Temple's inequality by Wick ordering in two dimensions

(a) A particle in two dimensions has H = −∇² + V with V = x⁴ + x²y²/4 + y⁴/2 + y² (ħ²/2m = 1). E₀ is its lowest energy. Enclose E₀ from the mean and variance of H in a Gaussian.
(b) As in (a), with V = 2x⁴ + x²y²/4 + y⁴/2 + y².

Bounds are rounded outwards (lower ones down, upper ones up), and energy variances are rounded up. Gaps and percentages come from the rounded numbers as printed.

(a) The ground state is unchanged by every reversal of coordinates that keeps V; let E₁ be the next such level. With V₀ = 9x²/4 + 9y²/4,
  V − V₀ = (x² + y²/8 − 9/8)² + (31/64)(y² − 1)² − 7/4
V₀'s first such excited state is the one that grows as x² times its Gaussian, at 3/2 + 3/2 + 3 + 3 = 9, so E₁ ≥ 9 − 7/4 = 29/4 = ρ. If E₁ ≥ ρ, then (H − E₀)(H − ρ) ≥ 0, so a state of mean energy η < ρ and variance σ² gives Temple's bounds η − σ²/(ρ − η) ≤ E₀ ≤ η.

If a Gaussian φ² gives x the variance α, the Wick powers :x²: = x² − α, :x³: = x³ − 3αx and :x⁴: = x⁴ − 6αx² + 3α² are orthogonal, with ⟨(:xⁿ:)²⟩ = n!αⁿ. Mixed powers are their products. In them, the constant term of Hφ/φ is η and the rest gives σ².

Take φ = e^(−x² − y²), with variances (1/4, 1/4). Then
  Hφ/φ = x⁴ + x²y²/4 + y⁴/2 − 4x² − 3y² + 4
    = :x⁴: + (1/4):x²y²: + (1/2):y⁴: − (39/16):x²: − (35/16):y²: + 163/64
  σ² = (3/32) + (1/4)²(1/64) + (1/2)²(3/32) + (39/16)²(1/8) + (35/16)²(1/8) ≤ 1.46
with 51% of that from :x²:. So η = 163/64 and E₀ ≥ 163/64 − 1.46/(29/4 − 163/64) > 2.236.

Take φ = e^(−3x²/4 − 3y²/4), with variances (1/3, 1/3). Then
  Hφ/φ = x⁴ + x²y²/4 + y⁴/2 − 9x²/4 − 5y²/4 + 3
    = :x⁴: + (1/4):x²y²: + (1/2):y⁴: − (1/6):x²: − (1/6):y²: + 85/36
  σ² = (8/27) + (1/4)²(4/81) + (1/2)²(8/27) + (1/6)²(2/9) + (1/6)²(2/9) ≤ 0.386
with 77% of that from :x⁴:. So η = 85/36 and E₀ ≥ 85/36 − 0.386/(29/4 − 85/36) > 2.282.

So 2.282 ≤ E₀ ≤ 2.362, a gap of 3.4% of the zero-point energy. Numerically (uncertified) E₀ ≈ 2.3335. On the same scale the lower bounds 2.236 and 2.282 miss it by 4.2% and 2.2%, and the upper bounds 2.547 and 2.362 by 9.1% and 1.2%.

(b) With V₀ = 9x²/4 + 9y²/4,
  V − V₀ = 2(x² + y²/16 − 9/16)² + (63/128)(y² − 71/63)² − 317/252
V₀'s first such excited state is the one that grows as x² times its Gaussian, at 3/2 + 3/2 + 3 + 3 = 9, so E₁ ≥ 9 − 317/252 > 77/10 = ρ.

Take φ = e^(−x² − y²), with variances (1/4, 1/4). Then
  Hφ/φ = 2x⁴ + x²y²/4 + y⁴/2 − 4x² − 3y² + 4
    = 2:x⁴: + (1/4):x²y²: + (1/2):y⁴: − (15/16):x²: − (35/16):y²: + 175/64
  σ² = 2²(3/32) + (1/4)²(1/64) + (1/2)²(3/32) + (15/16)²(1/8) + (35/16)²(1/8) ≤ 1.11
with 54% of that from :y²:. So η = 175/64 and E₀ ≥ 175/64 − 1.11/(77/10 − 175/64) > 2.510.

Take φ = e^(−x² − 3y²/4), with variances (1/4, 1/3). Then
  Hφ/φ = 2x⁴ + x²y²/4 + y⁴/2 − 4x² − 5y²/4 + 7/2
    = 2:x⁴: + (1/4):x²y²: + (1/2):y⁴: − (11/12):x²: − (3/16):y²: + 127/48
  σ² = 2²(3/32) + (1/4)²(1/36) + (1/2)²(8/27) + (11/12)²(1/8) + (3/16)²(2/9) ≤ 0.564
with 66% of that from :x⁴:. So η = 127/48 and E₀ ≥ 127/48 − 0.564/(77/10 − 127/48) > 2.534.

So 2.534 ≤ E₀ ≤ 2.646, a gap of 4.3% of the zero-point energy. Numerically (uncertified) E₀ ≈ 2.6029. On the same scale the lower bounds 2.510 and 2.534 miss it by 3.6% and 2.6%, and the upper bounds 2.735 and 2.646 by 5.1% and 1.7%.